Lowest level of a polyomino of 19 squares with free and hard walls

· · · A B ·
· · · C D E
· · · F G H
I J K L M N
O P Q · R ·
S · · · · ·

In the union of these 19 unit squares, a particle has the energy ∫|∇ψ|² + ∮αψ², so that ∂ψ/∂n + αψ = 0 on the boundary. Here α = ∞ (hard, ψ = 0) along the left of IOS; and α = 0 (free, or Neumann) on every other wall. Bound the lowest eigenvalue λ, in the continuum. Then bound the probabilities of some well-occupied squares.

Bounds, including those on probabilities, are rounded outwards (lower ones down, upper ones up). Gaps and the probabilities' ranges come from the printed bounds.

Along a straight run of squares, the energy per unit probability is at least the lowest level of an interval with the same length and end coefficients.

direction | runs | length | α at the ends | level ≥
along x | AB | 2 | 0, 0 | 0
along x | CDE, FGH | 3 | 0, 0 | 0
along x | IJKLMN | 6 | 0, ∞ | 0.0685
along x | OPQ | 3 | 0, ∞ | 0.2741
along x | R | 1 | 0, 0 | 0
along x | S | 1 | 0, ∞ | 2.4674
along y | ACFL | 4 | 0, 0 | 0
along y | BDGMR | 5 | 0, 0 | 0
along y | EHN, IOS | 3 | 0, 0 | 0
along y | JP, KQ | 2 | 0, 0 | 0

No square's two runs are cheaper than A's, so slicing gives only λ ≥ 0.

From above, try a piecewise bilinear ψ with these corner values:

 ·  ·  · 20 20 20  ·
 ·  ·  · 20 20 20 20
 ·  ·  · 18 19 19 20
 0  4  8 14 17 19 19
 0  4  7 11 17 18 19
 0  3  7  8 18 18  ·
 0  1  ·  ·  ·  ·  ·

Summed over A to S, ∫|∇ψ|² = (0 + 0 + 16 + 6 + 4 + 82 + 16 + 4 + 96 + 76 + 178 + 144 + 16 + 4 + 76 + 76 + 60 + 4 + 34)/6 = 446/3 and ∫ψ² = (14400 + 14400 + 13348 + 13692 + 14044 + 10444 + 12328 + 13342 + 192 + 1228 + 3688 + 7902 + 11350 + 12658 + 148 + 1030 + 2478 + 11344 + 52)/36 = 39517/9. So λ ≤ 1338/39517 ≤ 0.03386.

Hersch's method gives each shared edge its own number p, and adds p∫ψ² over that edge to the energy on one side and −p∫ψ² on the other, which changes nothing in total. Each square then separates into intervals with these Robin coefficients at their ends (α at walls), and λ is at least the lowest square's level. The table gives each interval's two coefficients and its ground state, with rounded constants and coordinates measured within the square, and adds up the exact levels, each rounded down.

square | x ends: ground state | y ends: ground state | level ≥
A | (0, −0.003): cosh(0.0548x) | (0.033, 0): cos(0.181(1−y)) | −0.0031 + 0.0326 = 0.0295
B | (0.003, 0): cos(0.0547(1−x)) | (0.026, 0): cos(0.161(1−y)) | 0.0029 + 0.0257 = 0.0286
C | (0, −0.015): cosh(0.123x) | (0.081, −0.033): cos(0.211y − 0.37) | −0.0151 + 0.0446 = 0.0295
D | (0.015, −0.008): cos(0.0828x − 0.18) | (0.05, −0.026): cos(0.150y − 0.32) | 0.0068 + 0.0225 = 0.0293
E | (0.008, 0): cos(0.0893(1−x)) | (0.021, 0): cos(0.144(1−y)) | 0.0079 + 0.0208 = 0.0287
F | (0, −0.079): cosh(0.285x) | (0.213, −0.081): cos(0.331y − 0.57) | −0.0812 + 0.1098 = 0.0286
G | (0.079, −0.036): cos(0.199x − 0.38) | (0.042, −0.05): cosh(0.101y + 0.44) | 0.0395 − 0.0102 = 0.0293
H | (0.036, 0): cos(0.189(1−x)) | (0.015, −0.021): cosh(0.0795y + 0.19) | 0.0355 − 0.0064 = 0.0291
I | (∞, −1.006): sinh(0.134x) | (0.05, 0): cos(0.222(1−y)) | −0.0181 + 0.0491 = 0.0310
J | (1.006, −0.549): sinh(0.288x + 0.29) | (0.116, 0): cos(0.334(1−y)) | −0.0828 + 0.1116 = 0.0288
K | (0.549, −0.532): sinh(0.523x + 1.9) | (0.338, 0): cos(0.551(1−y)) | −0.2736 + 0.3031 = 0.0295
L | (0.532, −0.157): cos(0.509x − 0.81) | (0, −0.213): cosh(0.479y) | 0.2585 − 0.2291 = 0.0294
M | (0.157, −0.045): cos(0.318x − 0.46) | (−0.029, −0.042): cosh(0.267y − 0.11) | 0.1011 − 0.0715 = 0.0296
N | (0.045, 0): cos(0.211(1−x)) | (0, −0.015): cosh(0.123y) | 0.0443 − 0.0151 = 0.0292
O | (∞, −1.268): sinh(0.921x) | (1.429, −0.05): sin(0.937y + 0.58) | −0.8485 + 0.8781 = 0.0296
P | (1.268, −0.475): sin(0.388x + 0.30) | (0, −0.116): cosh(0.347y) | 0.1505 − 0.1207 = 0.0298
Q | (0.475, 0): cos(0.639(1−x)) | (0, −0.338): cosh(0.616y) | 0.4084 − 0.3798 = 0.0286
R | (0, 0): 1 | (0, 0.029): cos(0.169y) | 0.0287
S | (∞, 0): sin(πx/2) | (0, −1.429): cosh(1.56y) | 2.4674 − 2.4362 = 0.0312

Hence λ ≥ 0.0286, set by B, F and Q. Subdividing tightens this. Each row below uses the optimal p on its grid for the lower bound, and Rayleigh–Ritz with piecewise biquadratic functions for the upper one. Graded parts grow as 1:3:5:… from both ends.

parts per side | numbers p | functions | lower | upper | gap/upper | time
1 | 25 | 96 | 0.0292 | 0.0313 | 6.7% | 10 ms
2 equal | 126 | 344 | 0.03010 | 0.03100 | 2.9% | 20 ms
4 graded | 556 | 1296 | 0.03060 | 0.03087 | 0.87% | 60 ms
8 graded | 2328 | 5024 | 0.030769 | 0.030839 | 0.23% | 0.2 s
16 graded | 9520 | 19776 | 0.030817 | 0.030835 | 0.058% | 1.1 s

Add a potential ±v where the ground state has probability P. As a trial state it gives λ(±v) ≤ λ ± vP, so with λ ≤ 0.030835, Hersch's lower bounds on λ(+v) and λ(−v) confine P.

place | v | λ(+v) ≥ | λ(−v) ≥ | proved range of P | best trial state
B | 0.02 | 0.032592 | 0.028976 | 8.7% to 9.3% | 9.0%
A | 0.02 | 0.032575 | 0.028987 | 8.7% to 9.3% | 9.0%
E | 0.02 | 0.032543 | 0.029035 | 8.5% to 9.0% | 8.8%
D | 0.05 | 0.035060 | 0.026460 | 8.4% to 8.8% | 8.6%